Seven impenetrable particles of unequal masses

Point particles of masses 2, 3, 3, 2, 3, 2 and 4 keep that order in a hard box of length 1. H = −Σ(1/mᵢ)∂ᵢ², and ψ vanishes at every contact, so this is a billiard in a 7-simplex. Bound its ground energy E, in units of π².

Bounds are rounded outwards (lower ones down, upper ones up). Percentages come from the printed bounds.

Equal masses m are free fermions with E = 140/m, and adding mass lowers E, so 35 ≤ E ≤ 70.

Let s₀, …, s₇ be the gaps. Their product φ is positive, and its local energy Hφ/φ, whose minimum is a lower bound (Barta), is 1/(s₀s₁) + 2/(3s₁s₂) + 2/(3s₂s₃) + 1/(s₃s₄) + 2/(3s₄s₅) + 1/(s₅s₆) + 1/(2s₆s₇). Apply AM–GM with the weights (8, 5, 5, 6, 5, 6, 6)/41. The resulting monomial is least at s = (8, 13, 10, 11, 11, 11, 12, 6)/82, so π²E ≥ 8×41³/(6⁶·8⁸·10¹⁰·11³³·12²⁴·13¹³·15¹⁵·16⁸·24⁶)^(1/41), or E ≥ 33.32.

Dropping the kinetic energy of every (k + 1)-th particle turns it into a wall that may stand anywhere. A block between walls costs e/length², and by Hölder the blocks together cost at least (Σ∛e)³. Unequal blocks are triangles and tetrahedra, certified by finite elements. Their e and all cube roots are rounded down.

k | frozen particles | blocks' masses and e | cost
1 | 1, 3, 5, 7 | (3) 1/3; (2) 1/2; (2) 1/2 | (0.693 + 0.793 + 0.793)³ ≥ 11.83
1 | 2, 4, 6 | (2) 1/2; (3) 1/3; (3) 1/3; (4) 1/4 | (0.793 + 0.693 + 0.693 + 0.629)³ ≥ 22.14
2 | 1, 4, 7 | (3, 3) 5/3; (3, 2) 2.062 | (1.185 + 1.272)³ ≥ 14.83
2 | 2, 5 | (2) 1/2; (3, 2) 2.062; (2, 4) 1.821 | (0.793 + 1.272 + 1.221)³ ≥ 35.48
2 | 3, 6 | (2, 3) 2.062; (2, 3) 2.062; (4) 1/4 | (1.272 + 1.272 + 0.629)³ ≥ 31.94
3 | 1, 5 | (3, 3, 2) 5.427; (2, 4) 1.821 | (1.757 + 1.221)³ ≥ 26.41
3 | 2, 6 | (2) 1/2; (3, 2, 3) 5.325; (4) 1/4 | (0.793 + 1.746 + 0.629)³ ≥ 31.79
3 | 3, 7 | (2, 3) 2.062; (2, 3, 2) 6.265 | (1.272 + 1.843)³ ≥ 30.22
3 | 4 | (2, 3, 3) 5.427; (3, 2, 4) 4.873 | (1.757 + 1.695)³ ≥ 41.13

Each particle moves in k of its k + 1 rows, so E ≥ 11.83 + 22.14 ≥ 33.97, E ≥ (14.83 + 35.48 + 31.94)/2 ≥ 41.12 and E ≥ (26.41 + 31.79 + 30.22 + 41.13)/3 ≥ 43.18. From above, try Πsᵃ, with a power a for each gap.

gap | adjacent Σ1/m | a | Σ(1/m)/(2a − 1) | mean s
s₀ | 1/2 | 5/4 | 1/3 | 3.5/30.5 = 0.115
s₁ | 1/2 + 1/3 = 5/6 | 3/2 | 5/12 | 4/30.5 = 0.131
s₂ | 1/3 + 1/3 = 2/3 | 3/2 | 1/3 | 4/30.5 = 0.131
s₃ | 1/3 + 1/2 = 5/6 | 3/2 | 5/12 | 4/30.5 = 0.131
s₄ | 1/2 + 1/3 = 5/6 | 3/2 | 5/12 | 4/30.5 = 0.131
s₅ | 1/3 + 1/2 = 5/6 | 3/2 | 5/12 | 4/30.5 = 0.131
s₆ | 1/2 + 1/4 = 3/4 | 3/2 | 3/8 | 4/30.5 = 0.131
s₇ | 1/4 | 1 | 1/4 | 3/30.5 = 0.098

With Σ(2a + 1) = 30.5 and the fourth column's sum, Dirichlet's integral gives π²E ≤ 29.5×28.5×(71/24)/4. A polynomial factor improves on it:

degree | terms | E ≤ | excess over 43.18 | time
0 | 1 | 63.01 | 46% | 6 ms
1 | 8 | 62.79 | 45% | 6 ms
2 | 36 | 57.99 | 34% | 9 ms
3 | 120 | 56.97 | 32% | 20 ms

So 43.18 ≤ E ≤ 56.97, where the lower bound is that of k = 3. The last trial state has the mean gaps (0.112, 0.134, 0.126, 0.136, 0.136, 0.135, 0.130, 0.091).